Weighted cluster bounds for the infinite-U Hubbard model on a chain with triangles and three sites per cell at n = 1/3

Spin-½ electrons move on an infinite one-dimensional lattice with sites A, B and C in each cell, and the operators c are projected so that no site is doubly occupied. Each cell's bonds, with the far end's cell offset in brackets, are of four types:
  α: A–C, A–C(1)
  β: B–C
  γ: A–A(1)
  δ: C–C(1)
Coordination numbers are 4 for A, 1 for B, and 5 for C.

  H = −Σ_bonds t T_ij,

with T_ij = Σ_σ (c†_iσ c_jσ + h.c.) and n_i = n_i↑ + n_i↓. Here t = −1. There are n = 1/3 electrons per site, or 1 per cell, and e is the ground-state energy per site. How well do clusters of 2 to 10 sites bound e from below?

Bounds are rounded outwards (lower ones down, upper ones up), and levels are rounded down unless marked “about”. Unless stated otherwise, gaps and percentages come from the printed numbers.

Single bonds. Sharing each site's terms equally among its bonds writes H − μ Σ n_i, with μ = −2.2, as a sum of two-site operators h.
  α, 2 per cell (1 = A, 2 = C): h = T_12 + 0.55 n_1 + 0.44 n_2. With N = 0 to 2 electrons the lowest levels are 0, −0.5066 and 0.99.
  β, 1 per cell (1 = B, 2 = C): h = T_12 + 2.2 n_1 + 0.44 n_2. The levels are 0, 1.32 − 0.04√1109 ≥ −0.0121 and 2.64.
  γ, 1 per cell (1 = A, 2 = A): h = T_12 + 0.55(n_1 + n_2). The levels are 0, −0.45 and 1.1.
  δ, 1 per cell (1 = C, 2 = C): h = T_12 + 0.44(n_1 + n_2). The levels are 0, −0.56 and 0.88.
A cell has ⟨Σ n_i⟩ = 1, so e ≥ [2 × (−0.5066) − 0.0121 − 0.45 − 0.56 − 2.2]/3 ≥ −1.4118.

Upper bounds come from trial states. Uncorrelated sites, filled at random, have energy 0. A Fermi sea with one fixed spin direction on each site (a net spin of 0.17 per site) gives e ≤ −0.6263. Matrix-product states of bond dimension 16, 40 and 100 give e ≤ −0.6229, −0.6256 and −0.6261, the last with Sᶻ = 1/2 per cell. A gap is the distance from a lower bound to −0.6263, relative to the energy 0.6263 gained over the uncorrelated sites.

Anderson's clusters. Averaging a ground state over the lattice's symmetries keeps its energy and gives equivalent terms equal means. So if a cluster operator h has the same total coefficient, for each type of term, as one cell of H − μ Σ n_i, then 3e − μ = ⟨h⟩, which is at least the lowest level λ of h over all sectors of particle number and Sᶻ. Each bound has its own best μ, and a cluster's means refer to a mixture of the lowest states of h with the right density. Several clusters (I, II, …) may share h, and then their λ add. In equal sharing, each of them counts once for every symmetric copy that it has per cell. The table gives the lower bound on e when each total is shared equally, and when the shares are optimized. Sites are named by position, so B1 is site B of cell 1.
row | sites | shape | bonds | largest sector | equal weights | optimized | gap | seconds
(a) | A0 C0 C1; A0 A1 C1; A0 B0 C0 | triangle; triangle; path | 2α 1δ; 2α 1γ; 1α 1β | 6 | −1.0780 | −0.8265 | 32% | <0.1
(b) | A0 B0 C0; B0 C0 C1; A0 A1 C1 | path; path; triangle | 1α 1β; 1β 1δ; 2α 1γ | 6 | −1.1290 | −0.8954 | 43% | <0.1
(c) | A0 C0 A1 C1; A0 A1 B1 C1 | two triangles; triangle, one dangling site | 3α 1γ 1δ; 2α 1β 1γ | 12 | −0.8544 | −0.8054 | 29% | 0.1
(d) | A0 A1 B1 C1; B0 C0 B1 C1 | triangle, one dangling site; path | 2α 1β 1γ; 2β 1δ | 12 | −0.9155 | −0.8838 | 41% | <0.1
(e) | A0 C0 A1 B1 C1 | two triangles, one dangling site | 3α 1β 1γ 1δ | 30 | −0.8237 | −0.7920 | 26% | 0.1
(f) | A0 C0 A1 B1 C1 C2 | three triangles, one dangling site | 4α 1β 1γ 2δ | 90 | −0.8246 | −0.7493 | 20% | 0.1
(g) | A0 C0 A1 B1 C1 A2 C2 | four triangles, one dangling site | 5α 1β 2γ 2δ | 210 | −0.7454 | −0.7025 | 12% | 0.4
(h) | A0 A1 C1 A2 B2 C2 A3 C3 | five triangles, one dangling site | 6α 1β 3γ 2δ | 560 | −0.7267 | −0.6813 | 8.8% | 0.5
(i) | A0 C0 A1 C1 A2 B2 C2 A3 C3 | six triangles, one dangling site | 7α 1β 3γ 3δ | 1680 | −0.7180 | −0.6762 | 8.0% | 3
(j) | A0 C0 A1 B1 C1 A2 B2 C2 C3 | five triangles, two dangling sites | 6α 2β 2γ 3δ | 1680 | −0.7202 | −0.6720 | 7.3% | 1
(k) | A0 C0 A1 C1 A2 B2 C2 A3 C3 C4 | seven triangles, one dangling site | 8α 1β 3γ 4δ | 4200 | −0.7236 | −0.6745 | 7.7% | 8
(l) | A0 C0 A1 B1 C1 A2 B2 C2 A3 C3 | six triangles, two dangling sites | 7α 2β 3γ 3δ | 4200 | −0.7060 | −0.6656 | 6.3% | 20
With equal weights (f) and (k) each lose to some smaller cluster. Optimized, (g) with 7 sites beats every equal-weight row. At equal size, optimized (j) beats (i) and (l) beats (k) despite having fewer bonds.

Number the sites as listed, from 1. Row (a) has bonds α 12 13, δ 23 in I, α 13 23, γ 12 in II and α 13, β 23 in III. Its optimized weights, at μ = −2.35, round to
  h on I = 1.15(T_12 + T_13)/2 + T_23 + 0.35 n_1 + 1.75(n_2 + n_3)/2.
  h on II = 0.85(T_13 + T_23)/2 + T_12 + 2(n_1 + n_2)/2 + 0.18 n_3.
  h on III = T_23 + 2.35 n_2 + 0.42 n_3.
With 0, 1, 2, … electrons the lowest levels are about 0.00, −0.125, −0.127, 2.10 on I; 0.000, −0.001, −0.001, 2.18 on II; 0.000, −0.005, −0.005, 2.77 on III. The proved minima give e ≥ [−0.1273 − 0.0006 − 0.0047 − 2.35]/3 ≥ −0.8276. A separate certificate, not shown, has less rounded coefficients, and its own minima over all particle numbers give −0.8265.

Row (e) has bonds α 12 15 35, β 45, γ 13, δ 25. Its optimized weights, at μ = −1.75, round to
  h = 0.56 T_12 + 0.72 T_15 + 0.72 T_35 + T_45 + T_13 + T_25 + 1.04 n_1 + 0.71 n_3 + 1.75 n_4 + 0.46 n_2 + 1.29 n_5.
The levels are about 0.00, −0.624, −0.627, 0.10, 1.95, 5.25. The proved minimum gives e ≥ [−0.6266 − 1.75]/3 = −0.7922. A separate certificate with less rounded coefficients gives −0.7920.

Row (f) has bonds α 12 15 35 36, β 45, γ 13, δ 25 56. Its optimized weights, at μ = −0.95, round to
  h = 0.53(T_12 + T_36)/2 + 1.47(T_15 + T_35)/2 + T_45 + T_13 + (T_25 + T_56)/2 + 0.95(n_1 + n_3)/2 + 0.95 n_4 − 0.14(n_2 + n_6)/2 + 1.09 n_5.
The levels are about 0.00, −0.65, −1.298, −1.298, −1.12, 0.08, 2.85. The proved minimum gives e ≥ [−1.2980 − 0.95]/3 ≥ −0.7494. A separate certificate with less rounded coefficients gives −0.7493.

Row (j) has bonds α 12 15 35 38 68 69, β 45 78, γ 13 36, δ 25 58 89. In its certificate, at μ = −1.07, h is the sum over rows of the coefficient times the average of the operators.
operators | equal share | mean at equal shares (uncertified) | optimized coefficient, rounded
T_ij on α bonds, total 2:
  T_12, T_69 | 1/3 | −0.44 | 0.26
  T_15, T_68 | 1/3 | −0.04 | 0.71
  T_35, T_38 | 1/3 | −0.26 | 1.03
T_ij on δ bonds, total 1:
  T_25, T_89 | 2/3 | −0.52 | 0.44
  T_58 | 1/3 | −0.35 | 0.56
n_i on A, total 1.07:
  n_1, n_6 | 2/3 | 0.36 | 0.46
  n_3 | 1/3 | 0.43 | 0.61
n_i on C, total 1.07:
  n_2, n_9 | 1/2 | 0.33 | 0.11
  n_5, n_8 | 1/2 | 0.54 | 0.96
The terms that leave no choice add (T_45 + T_78)/2 + (T_13 + T_36)/2 + 1.07(n_4 + n_7)/2.
The levels are about 0.00, −0.53, −0.923, −0.948, −0.945, −0.82, −0.43, 0.31, 1.21, 3.21. The proved minimum gives e ≥ [−0.9476 − 1.07]/3 ≥ −0.6726. A separate certificate with less rounded coefficients gives −0.6720. Equal weights let ⟨T_15⟩ exceed ⟨T_12⟩ by 0.40, and the optimum brings both to about −0.22.

Reweighting (j) gains 0.0482, or 51% of its gap at equal weights. By the unrounded bounds of separate runs, reweighting only n_i gives 22% of that gain and only T_ij gives 20%.

The gap 0.0457 of (j) splits among the terms of H by the difference of their uncertified means:
term | coefficient per site | mean in the bound | in the best trial state | part of the gap
T_ij on α bonds | 2/3 | −0.2159 | −0.2694 | −0.036
T_ij on β bonds | 1/3 | −0.4949 | −0.4859 | 0.003
T_ij on γ bonds | 1/3 | −0.6067 | −0.4611 | 0.049
T_ij on δ bonds | 1/3 | −0.4826 | −0.3931 | 0.030

Result: −0.6656 ≤ e ≤ −0.6263, a gap of 6.3%. The lower bound comes from row (l), by a separate certificate that is not shown.